A donor with three different masses

The masses along x, y and z are 1, 5/3 and 10. In effective atomic units H = ½p_x² + 0.3p_y² + 0.05p_z² − 1/r. Enclose E, the second level with odd parity under x → −x, even parity under y → −y and odd parity under z → −z, in the 3D continuum.

Bounds are rounded outwards (lower ones down, upper ones up). Gaps and percentages come from the printed numbers.

Lowering every inverse mass to 0.1 leaves a Coulomb level with n = 4, so E ≥ −1/(2·0.1·4²) ≥ −0.31250.

To prove E ≥ ε, show that H − ε has at most one negative eigenvalue. For a share t of the kinetic energy, write H − ε = [t(p² + λ²)/2 − 1/r] + W. The bracket is diagonal in the Sturmians, which are Coulomb functions with the common exponent λ and ⟨1/r⟩ = 1. Its entries are tλn − 1, with n = radial nodes + ℓ + 1, so only the first few are negative. W is a sum of squares ‖Xψ‖². Projecting each Xψ on a few Sturmians can only lower it, and leaves a finite matrix (Bazley–Fox).

Take t = 0.1, λ = 1.55 and ε = −0.12013, so that W = 0.45p_x² + 0.25p_y² + 0.000005. Drop the last term, which is positive. Let c₁ to c₈ be ψ's coefficients on (nℓ, abs(m)) = (3d, 1), (4d, 1), (5d, 1), (5g, 3), (5g, 1), (6d, 1), (6g, 3), (6g, 1). The bracket is nonnegative on all others, and on these it gives
  −0.535c₁² − 0.38c₂² − 0.225c₃² − 0.225c₄² − 0.225c₅² − 0.07c₆² − 0.07c₇² − 0.07c₈².
Projected on n ≤ 5, the term in p_x² adds
  0.8835(c₁ + (17√6/114)c₂ − 0.1149c₃ − (25√2/76)c₄ + 0.5275c₅ − (2√14/133)c₆ − (5√5/76)c₇ + 0.1668c₈)²
  + 0.9361(c₂ + (9√14/119)c₃ + (√3/102)c₄ − (√21/238)c₅ − (4√21/119)c₆ − (5√30/68)c₇ + 0.4567c₈)²
  + 0.6330(c₃ + (√42/108)c₄ − (√6/36)c₅ + (√6/4)c₆ + (√105/54)c₇ − (√15/18)c₈)²
  + 0.3875(c₄ + (√10/10)c₇)²
  + 0.3875(c₅ + (√10/10)c₈)²
  + 0.3488(c₆)²
  + 0.3488(c₇)²
  + 0.3488(c₈)².
The term in p_y² adds
  0.1615(c₁ + (2√6/15)c₂ − (√21/21)c₃ + √2 c₄ + (√14/7)c₅ − (√14/35)c₆ + (√5/5)c₇ + (√35/35)c₈)²
  + 0.1550(c₂ − (√21/14)c₆ + (√30/4)c₇ + (√210/28)c₈)².
The sum has the diagonal 0.510, 0.846, 0.502, 0.679, 0.458, 0.560, 0.834, 0.613. Eliminating c₈ down to c₁ gives the pivots 0.613, 0.819, 0.501, 0.382, 0.561, 0.230, −0.029, 1.19. With only one negative pivot, E ≥ −0.12013.

Now every square is projected on n ≤ N + 1 and ℓ ≤ max ℓ + 1. The upper bound is Rayleigh–Ritz's on n ≤ N, with its own λ, and both are checked in interval arithmetic.
N | max ℓ | functions | λ | t | lower | upper | gap/binding | seconds, given λ
4 | 3 | 2 | 1.5 | 0.099 | −0.116 | −0.056 | 0.73 | 0.02
5 | 4 | 5 | 1.5 | 0.093 | −0.107 | −0.061 | 0.56 | 0.02
7 | 6 | 14 | 1.2 | 0.099 | −0.093 | −0.0737 | 0.24 | 0.07
9 | 8 | 30 | 1.2 | 0.099 | −0.0849 | −0.0792 | 0.070 | 0.04
12 | 11 | 70 | 1.2 | 0.099 | −0.08235 | −0.08120 | 0.014 | 0.05
16 | 12 | 154 | 1.2 | 0.099 | −0.08197 | −0.08168 | 0.0035 | 0.07
22 | 14 | 336 | 1.2 | 0.099 | −0.081869 | −0.081798 | 8.7e-4 | 0.2
30 | 17 | 672 | 1.2 | 0.099 | −0.081846 | −0.081828 | 2.2e-4 | 0.9
The binding energy obeys 0.081828 ≤ −E ≤ 0.081846, and relative gaps use its lower end. The earlier lower bounds fall short of the best upper one by 282% (heaviest mass) and 47% (the worked projection).

At N = 16 and ε = −0.08197, W = 0.4505p_x² + 0.2505p_y² + 0.0005p_z² + 0.01069. Without the term in p_x², the bound is −0.24; without p_y², the bound is −0.102; without p_z², the bound is −0.08225.

Keeping only the lowest angular momenta, at N = 16 and the same λ, with t searched afresh:
max ℓ | its weight in ψ at N = 30 (uncertified) | lower | upper
2 | 0.6797 | none found | −0.0560
4 | 0.2032 | −0.100 | −0.070
6 | 0.0791 | −0.0887 | −0.0771
8 | 0.0274 | −0.0838 | −0.0801
10 | 0.0081 | −0.08233 | −0.08130

The best Ritz function's moments (uncertified) are ⟨1/r⟩ ≈ 0.164, ⟨x²⟩ ≈ 38.5, ⟨y²⟩ ≈ 9.60, ⟨z²⟩ ≈ 19.0, ⟨p_x²⟩ ≈ 0.0857, ⟨p_y²⟩ ≈ 0.0395 and ⟨p_z²⟩ ≈ 0.542.

Other levels, bounded the same way:
sector | level | lower | upper | level − E ≥ | ≤
even in x, even in y, even in z | 1 | −1.12129 | −1.12107 | −1.03947 | −1.03922
even in x, even in y, odd in z | 1 | −0.456669 | −0.456637 | −0.374841 | −0.374791
even in x, odd in y, even in z | 1 | −0.243250 | −0.243234 | −0.161422 | −0.161388
odd in x, even in y, odd in z | 1 | −0.128518 | −0.128506 | −0.046690 | −0.046660

Varying the mass along z:
mass along z | binding at least | at most
3 | 0.052743 | 0.052744
7 | 0.072417 | 0.072427
10 | 0.081828 | 0.081846
14 | 0.09101 | 0.09132